Two strictly correlated electrons in a double dot

In the continuous plane, the density ρ is a sum of normalized Gaussians ∝ exp(−a|r − R|²) with centres R on the z axis: weight 1 with a = 1 at z = 0 and weight 1 with a = 0.5 at z = 3. At distance d the two electrons repel with 1/d. V is the least mean repulsion of any plan, a joint distribution of their positions with density ρ.

Bounds on V are rounded outwards (lower ones down, upper ones up). Percentages come from the printed numbers.

Let s be the distance from the z axis. Each electron has ⟨z⟩ = 1.5, a variance of 3.00 in z, and ⟨s²⟩ = 0.750. The mean d² is at most 4(3.00 + 0.750), which would need a fixed centre of mass. As 1/d is falling and convex in d², V ≥ 0.2581, which misses by 9.6% of V (in percentages, the best upper bound below stands for V). Independent electrons would repel by 0.723 (uncertified).

Putting them on opposite sides of the axis keeps ρ and maximizes d² = (z − z′)² + (s + s′)², which leaves a transport problem in the half-plane of (z, s). On a mesh, a plan that pairs cells gives an upper bound. A bilinear Kantorovich potential with u(r) + u(r′) ≤ 1/d everywhere gives V ≥ ∫ρu. Both allow for the curvature of 1/d, at most 2/d³, inside the cells, and for the density beyond the mesh.
cells | V ≥ | V ≤ | gap/V | time
18×6 | 0.2620 | 0.2892 | 9.5% | 0.2 s
30×10 | 0.2806 | 0.2868 | 2.2% | 0.5 s
48×16 | 0.28411 | 0.28587 | 0.62% | 3 s
72×24 | 0.28490 | 0.28559 | 0.24% | 27 s
108×36 | 0.285178 | 0.285464 | 0.10% | 290 s

Moving the dots, with their shapes fixed (72×24 cells):
centres | V ≥ | V ≤
0, 0.75 | 0.4499 | 0.4519
0, 1.5 | 0.3985 | 0.4000
0, 4.5 | 0.2075 | 0.2079

The rest is uncertified, from the finest mesh. For an electron at a given z, the table has the density per unit length, the mean number to its left, its partner's mean position and distance, u on and off the axis, and half the Hartree potential on the axis, which an independent partner would give. Only the potentials' slopes are comparable.
z | per length | number to the left | partner's z | distance | u, s = 0 | u, s = 0.7 | ½v_H
−1 | 0.21 | 0.08 | 2.1 | 3.2 | 0.114 | 0.102 | 0.70
−0.5 | 0.44 | 0.24 | 2.6 | 3.4 | 0.158 | 0.145 | 0.94
0 | 0.57 | 0.50 | 3.1 | 3.5 | 0.197 | 0.183 | 1.07
0.5 | 0.46 | 0.77 | 3.5 | 3.7 | 0.232 | 0.216 | 1.01
1 | 0.26 | 0.94 | 3.6 | 3.8 | 0.263 | 0.242 | 0.86
1.5 | 0.19 | 1.05 | −0.7 | 3.2 | 0.265 | 0.236 | 0.77
2 | 0.25 | 1.16 | −0.5 | 3.2 | 0.217 | 0.197 | 0.77
2.5 | 0.35 | 1.31 | −0.3 | 3.4 | 0.171 | 0.157 | 0.80
3 | 0.40 | 1.50 | −0.1 | 3.5 | 0.128 | 0.117 | 0.80
3.5 | 0.35 | 1.69 | 0.2 | 3.6 | 0.088 | 0.080 | 0.74
4 | 0.24 | 1.84 | 0.4 | 3.8 | 0.051 | 0.045 | 0.62
4.5 | 0.13 | 1.93 | 0.7 | 4.0 | 0.018 | 0.012 | 0.50

The plan has a correlation coefficient of −0.65 along the axis and −0.76 across it. Its mean d² is 12.527, against the limit of 15.0, and d has mean 3.5271 and spread 0.29. With 1.05 electrons below z = 1.5, both lie on one side of it with probability 0.05; the least possible is 0.05, and independence gives 0.50.